Two coupled potential curves

(a) A particle on the line with two internal states has H = −d²/dx² + [[V₁, C], [C, V₂]] (ħ²/2m = 1), with V₁ = x² + 2x, V₂ = 9x² − 4x and C = 5. Enclose its lowest energy E₀.
(b) As in (a), with V₂ = 9x² − 4x + 1.
(c) As in (a), with V₂ = 9x² − 4x + 4.

Bounds are rounded outwards (lower ones down, upper ones up). Gaps and percentages come from the rounded numbers as printed.

(a) Each channel obeys −d²/dx² ≥ W′ − W² with a W of its own. So with Uᵢ = Vᵢ + Wᵢ′ − Wᵢ², H ≥ E if U₁ > E and (U₁ − E)(U₂ − E) ≥ C² everywhere.

The uncoupled oscillators' W₁ = x + 1 and W₂ = 3x − 2/3 give the constants 0 and 23/9, so E₀ ≥ 23/18 − √((23/18)² + 25) = 23/18 − √8629/18 > −3.89.

Take W₁ = 7x/8 + 3/16 and W₂ = 23x/8 − 1/4, and E = −27/8. Then
  U₁ − E = 15x²/64 + 107x/64 + 1079/256 = (15/64)(x + 107/30)² + 37/30
  U₂ − E = 47x²/64 − 41x/16 + 99/16
  (U₁ − E)(U₂ − E) − C² = 705x⁴/4096 + 2569x³/4096 + 4281x²/16384 − 1867x/4096 + 4421/4096 = (x + 5/2)²[(705/4096)(x − 478/705)² + 2113/90240] + (1/4)(x + 251/256)² + 51943/262144
so E₀ ≥ −27/8 > −3.38.

Upper bound. Put exp(−a(x − bᵢ)²/2) in channel i, with overlap exp(−a(b₁ − b₂)²/4). For a = 5/3, b₁ = −1/3 and b₂ = 0, the channels' energies are 5/6 + 3/10 − 5/9 = 26/45 and 5/6 + 27/10 = 53/15, and their coupling is 5e^(−5/108). So E₀ ≤ 37/18 − √((133/90)² + 25e^(−5/54)) < −2.94.

So −3.38 ≤ E₀ ≤ −2.94, a gap of 23% of the height above the lower adiabatic curve's minimum (1.93). Numerically (uncertified) E₀ ≈ −3.123. On the same scale the lower bounds −3.89 and −3.38 miss it by 40% and 13%, and the upper by 9.5%.

(b) The uncoupled oscillators' W₁ = x + 1 and W₂ = 3x − 2/3 give the constants 0 and 32/9, so E₀ ≥ 16/9 − √((16/9)² + 25) = 16/9 − √2281/9 > −3.53.

Take W₁ = 4x/5 + 1/5 and W₂ = 14x/5 − 1/5, and E = −3. Then
  U₁ − E = 9x²/25 + 42x/25 + 94/25 = (9/25)(x + 7/3)² + 9/5
  U₂ − E = 29x²/25 − 72x/25 + 169/25
  (U₁ − E)(U₂ − E) − C² = 261x⁴/625 + 114x³/125 + 1223x²/625 + 66x/125 + 261/625 = (261/625)x²(x + 95/87)² + (121/725)(x + 87/55)² + 23417x²/18125
so E₀ ≥ −3.

For a = 5/3, b₁ = −1/3 and b₂ = 0, the channels' energies are 5/6 + 3/10 − 5/9 = 26/45 and 5/6 + 27/10 + 1 = 68/15, and their coupling is 5e^(−5/108). So E₀ ≤ 23/9 − √((89/45)² + 25e^(−5/54)) < −2.61.

So −3.00 ≤ E₀ ≤ −2.61, a gap of 22% of the height above the lower adiabatic curve's minimum (1.80). Numerically (uncertified) E₀ ≈ −2.760. On the same scale the lower bounds −3.53 and −3.00 miss it by 43% and 13%, and the upper by 8.3%.

(c) The uncoupled oscillators' W₁ = x + 1 and W₂ = 3x − 2/3 give the constants 0 and 59/9, so E₀ ≥ 59/18 − √((59/18)² + 25) > −2.71.

Take W₁ = 5x/6 + 1/3 and W₂ = 8x/3, and E = −13/6. Then
  U₁ − E = 11x²/36 + 13x/9 + 26/9 = (13/72)(x + 4)² + x²/8
  U₂ − E = 17x²/9 − 4x + 53/6
  (U₁ − E)(U₂ − E) − C² = 187x⁴/324 + 122x³/81 + 1541x²/648 + 65x/54 + 14/27 = (187/324)x²(x + 244/187)² + (4225/6048)(x + 56/65)² + 262715x²/376992
so E₀ ≥ −13/6 > −2.17.

For a = 3/2, b₁ = −1/2 and b₂ = 0, the channels' energies are 3/4 + 1/3 − 3/4 = 1/3 and 3/4 + 3 + 4 = 31/4, and their coupling is 5e^(−3/32). So E₀ ≤ 97/24 − √((89/24)² + 25e^(−3/16)) < −1.83.

So −2.17 ≤ E₀ ≤ −1.83, a gap of 24% of the height above the lower adiabatic curve's minimum (1.41). Numerically (uncertified) E₀ ≈ −1.978. On the same scale the lower bounds −2.71 and −2.17 miss it by 52% and 14%, and the upper by 10%.